Zero-point energy of ⁴⁰Ca³⁵Cl⁺ from local energies

The ¹Σ⁺ state of ⁴⁰Ca³⁵Cl⁺, not rotating, is modelled in cm⁻¹ on the whole line by

H = −1.528 d²/dx² + V, V = 32090y² + 1200y³ + 1600y⁴, y = 1 − e⁻ˣ < 1.

Here x = 1.3(r − 2.36) for a bond length r in Å, and the reduced mass 18.65 u gives the kinetic coefficient K = 1.528. V was fitted to CCSD(T)/def2-TZVPP energies from 2.10 to 2.67 Å (rms error 1 cm⁻¹ about its unrounded minimum) and made to keep a single well outside that range; the rounded numbers define H.

Enclose the lowest eigenvalue E₀, and test the spectroscopic formulas for ⁴⁰Ca³⁵Cl⁺ against it. All claims are about this model, not about experiment.

Bounds, including any figure marked "at least", are rounded outwards (lower ones down, upper ones up). Slacks and percentages come from the printed numbers.

Expanding, V = 32090(x² − 0.9626x³ + 0.5771x⁴ + …). Perturbation theory then gives levels Y₀₀ + ωₑ(v + ½) − ωₑxₑ(v + ½)², with ωₑ = 2√(1.528·32090) = 442.870274, ωₑxₑ = 1.332019 and Dunham's constant Y₀₀ = 0.020960.

A Morse curve D(y − η)² has levels (2v + 1)√(KD)(1 − η) − K(v + ½)². With D = 31880 and η = −9×10⁻⁵, V minus that curve is about −0.0002582 − 5.738y + 210y² + 1200y³ + 1600y⁴, which is at least −0.037 (lowest at y = 0.012). So

E₀ ≥ √(1.528·31880)·1.00009 − 1.528/4 − 0.037 ≥ 220.31.

For A = d/dx + W(y), H = K A†A + U with U = V − KW² + K(1 − y)dW/dy, so E₀ ≥ min U. A linear W repeats the Morse comparison. A term wy² in W would cancel the 1200y³ at w ≈ 2.71, and keeps U bounded below for |w| < √(1600/1.528) = 32.4. Take

W = −0.48132 + 144.93y + 2.71y²,
U ≈ 221.099 + 0.008274y − 9.485y² − 0.2755y³ + 1589y⁴.

U has minima 221.0845 at y = −0.055 and 221.0853 at y = 0.054, so E₀ ≥ 221.084. That removes 95% of the Morse bound's slack. It is still 0.039 under the best upper bound below, 221.1229600. In an uncertified grid solution the discarded K⟨A†A⟩ accounts for 2.0×10⁻⁵ cm⁻¹, and the rest is the mean of U above the bound.

From above, take φ = exp(−144.53x − 145e⁻ˣ). Integrating by parts, 290⟨yⁿ⁺¹⟩ = (0.94 − n)⟨yⁿ⟩ + n⟨yⁿ⁻¹⟩, so ⟨y⟩ = 0.003241, ⟨y²⟩ = 0.00344760523, ⟨y³⟩ = 9.7527×10⁻⁶ and ⟨y⁴⟩ = 3.5596×10⁻⁵. The kinetic energy is 1.528·144.53/2, and

E₀ ≤ ⟨H⟩ ≈ 110.420920 + 110.633652 + 0.011703 + 0.056953, at most 221.12323.

The local energy Hφ/φ ≈ 221.222 − 13.29y − 36.2y² + 1200y³ + 1600y⁴ has variance σ² = 0.34658. Also V ≥ 31900(y + 0.0003)² − 1, which puts E₁ above 658. Temple's inequality, E₀ ≥ ⟨H⟩ − σ²/(E₁ − ⟨H⟩), then lowers ⟨H⟩ by 0.34658/(658 − 221.12323) ≈ 0.000793, to E₀ ≥ 221.12243.

Now multiply φ by a polynomial F(y). Any positive ψ gives Barta's bound E₀ ≥ min Hψ/ψ, which is the factorization with W = −ψ′/ψ; a linear program chooses F for it. Temple's bound uses the F of lowest energy (Ritz's). Each slack is the distance below 221.1229600, relative to the anharmonic shift |E₀ − ωₑ/2| = 0.312.

degree ≤ | Barta | slack | Temple | slack | Ritz (upper) | time
0 | 163.66 | 18400% | 221.12243 | 0.17% | 221.12323 | 300 ms
2 | 220.53 | 190% | 221.12246 | 0.16% | 221.12322 | 500 ms
4 | 221.057 | 21% | 221.1229592 | 0.00026% | 221.1229602 | 600 ms
6 | 221.1208 | 0.69% | 221.1229599 | 3.2×10⁻⁵% | 221.1229600 | 800 ms
8 | 221.122930 | 0.0096% | 221.1229599 | 3.2×10⁻⁵% | 221.1229600 | 2.0 s

Barta's certificate for degree ≤ 6 is F = 1 + 0.011496y + 0.03358y² − 0.8731y³ − 1.57y⁴ − 1.075y⁵ + 2.5y⁶. Its local energy dips to 221.12089 at y = −0.113, 221.12081 at y = −0.010, 221.12081 at y = 0.089 and 2972 at y = 1.000, while φ has an rms width of 0.059 in y. Sturm's theorem shows that neither F nor (H − 221.1208)(Fφ)/φ has a root with y ≤ 1.

Barta's bound passes Temple's for φ alone at degree 8. For ⁴⁰Ca³⁵Cl⁺ the best enclosure is 221.1229599 ≤ E₀ ≤ 221.1229600 cm⁻¹. Hence ωₑ/2 = 221.435 is too high by at least 0.31, ωₑ/2 − ωₑxₑ/4 = 221.1021 is too low by at least 0.020 and ωₑ/2 − ωₑxₑ/4 + Y₀₀ = 221.123092 is too high by at least 0.00013.

Gaps and ratios use the printed bounds unless stated. Intermediate decimals and uncertified values are each rounded from full precision. The final lower bound is the table's at degree 6, and the worked certificates are lower rungs.